Bounds on the spread of a π₂ hole in 1H-benzotriazole

1H-Benzotriazole, C₆H₅N₃, has the SMILES c1ccc2[nH]nnc2c1, whose order numbers its heavy atoms. It is held planar, with these (y, z) in Å: C1 (0.94, −1.63), C2 (−0.48, −1.72), C3 (−1.28, −0.59), C4 (−0.62, 0.65), N5 (−1.03, 1.95), N6 (0.05, 2.79), N7 (1.13, 2.09), C8 (0.78, 0.75), C9 (1.58, −0.40). Hydrogens lie on the outer bisectors, with C–H = 1.09 Å and N–H = 1.01 Å. Ĥ is the Coulomb Hamiltonian of 8 of its 10 valence π electrons (54 electrons in all are frozen) in 8 orbitals: π₂² π₃² π₄² π₅² of Hartree–Fock (RHF) in 6-31G, and the 4 virtual π combinations closest to the STO-3G space. Its rounded integrals define a finite-basis problem, not the continuum one. Energies are in eV, with totals counted from E(RHF) = −393.238 Eh. The Fock levels are π₂ −13.62 (19% each on C1 and C2), π₃ −12.44 (32% on N7), π₄ −9.37, π₅ −9.02 (25% on C3), π₆ 4.06 (29% on N6), π₇ 6.17, π₈ 7.24 (23% on N7) and π₉ 12.06 (19% on C8). Percentages are uncertified weights of orbitals on atoms and, below, of vectors in excitations i → a of the RHF determinant (only the largest are listed).

ψ is the lowest of 1764 ¹A′ states (in Cs). An electron is suddenly removed from π₂. Bound the probability F(t) that the ion is left less than t above ψ, from k Lanczos steps on the normalized hole state. Their diagonal and off-diagonal elements a_k and b_k are fixed by its first 2k energy moments (ψ comes from an untimed, verified diagonalization). Bounds are rounded outwards. Widths are taken from the printed bounds; other table entries, intermediate steps and diagnostics use unrounded values.

The π₂ spin orbital has occupation 0.9816, and its hole spreads over 2352 ²A″ states with mean a₁ = 14.006, against Koopmans' 13.62. The variance, b₁² = 2.878², is 22% π₄ π₅ → π₇, 14% π₄² → π₆ and 11% π₅² → π₆. By Cantelli, F(10) ≤ 2.878²/(2.878² + 4.006²) ≈ 0.341 and F(22) ≥ 7.994²/(2.878² + 7.994²) ≈ 0.885.

With a₂ = 20.271 and b₂ = 6.005, the orthonormal polynomials at t = 16 are p₁ = 1.994/2.878 = 0.6928 and p₂ = (−4.271×0.6928 − 2.878)/6.005 = −0.9720. So a line at 16 can hold at most 1/(1 + 0.6928² + 0.9720²) ≈ 0.413. It does so when the Lanczos matrix is extended to 3×3 with the diagonal element 16 − 6.005×0.6928/(−0.9720) ≈ 20.3, which gives the rounded weights 0.5609 at 11.9, 0.4124 at 16 and 0.0267 at 26.6. By the Chebyshev–Markov–Stieltjes inequalities, its weight below t, without and with that line, encloses the true one: F(16) is in [0.560, 0.974]. No gap is needed.

The chain goes on with (a, b) = (29.9, 7.5), (36.8, 12.3), …, and 32 steps take 97 ms. The table bounds F(t), and its last row the most that any cell of a fine partition of the energy axis can hold:
t | k = 1 | k = 2 | k = 4 | k = 8 | k = 16 | k = 32
10 | [0, 0.341] | [0, 0.153] | [0, 0.014] | [0, 0.001] | [0, 0.001] | [0, 0.001]
12 | [0, 0.674] | [0, 0.583] | [0, 0.350] | [0, 0.107] | [0, 0.015] | [0, 0.003]
13 | [0, 0.892] | [0, 0.889] | [0.253, 0.791] | [0.585, 0.751] | [0.707, 0.735] | [0.726, 0.730]
14 | [0, 1] | [0.131, 0.947] | [0.598, 0.808] | [0.698, 0.761] | [0.725, 0.741] | [0.728, 0.732]
15 | [0.106, 1] | [0.384, 0.963] | [0.677, 0.830] | [0.716, 0.782] | [0.728, 0.757] | [0.729, 0.753]
16 | [0.324, 1] | [0.560, 0.974] | [0.708, 0.868] | [0.724, 0.825] | [0.732, 0.789] | [0.746, 0.766]
18 | [0.658, 1] | [0.736, 0.991] | [0.745, 0.986] | [0.758, 0.978] | [0.779, 0.968] | [0.812, 0.958]
22 | [0.885, 1] | [0.886, 1] | [0.954, 0.997] | [0.963, 0.995] | [0.971, 0.993] | [0.979, 0.991]
any one line | ≤ 1 | ≤ 0.92 | ≤ 0.78 | ≤ 0.75 | ≤ 0.74 | ≤ 0.73

Diagonalization (uncertified) finds the main lines 0.72 at 12.44 (68% π₂ hole), 0.085 at 17.56 (12% π₄² → π₆), 0.048 at 17.96 (24% π₃ π₅ → π₆) and 0.030 at 18.14 (12% π₃ π₄ → π₆). The widest interval left, at t = 18, is 0.04 eV from the line at 17.96. By k = 32, at least 27% of the π₂ hole is provably outside its strongest line.

For each hole, the same bounds on F at a window's two ends bound the weight in it:
hole | occupation | a₁ | b₁ | k | heaviest Ritz line | window | weight in it
π₂ | 0.982 | 14.01 | 2.88 | 32 | 0.723 at 12.44 | 10 to 14 | [0.728, 0.732]
π₃ | 0.978 | 12.87 | 2.67 | 32 | 0.898 at 12.07 | 10 to 14 | [0.900, 0.902]
π₄ | 0.962 | 10.10 | 2.86 | 32 | 0.928 at 9.44 | 7 to 11 | [0.942, 0.943]
π₅ | 0.961 | 9.80 | 3.03 | 32 | 0.925 at 9.06 | 7 to 11 | [0.937, 0.939]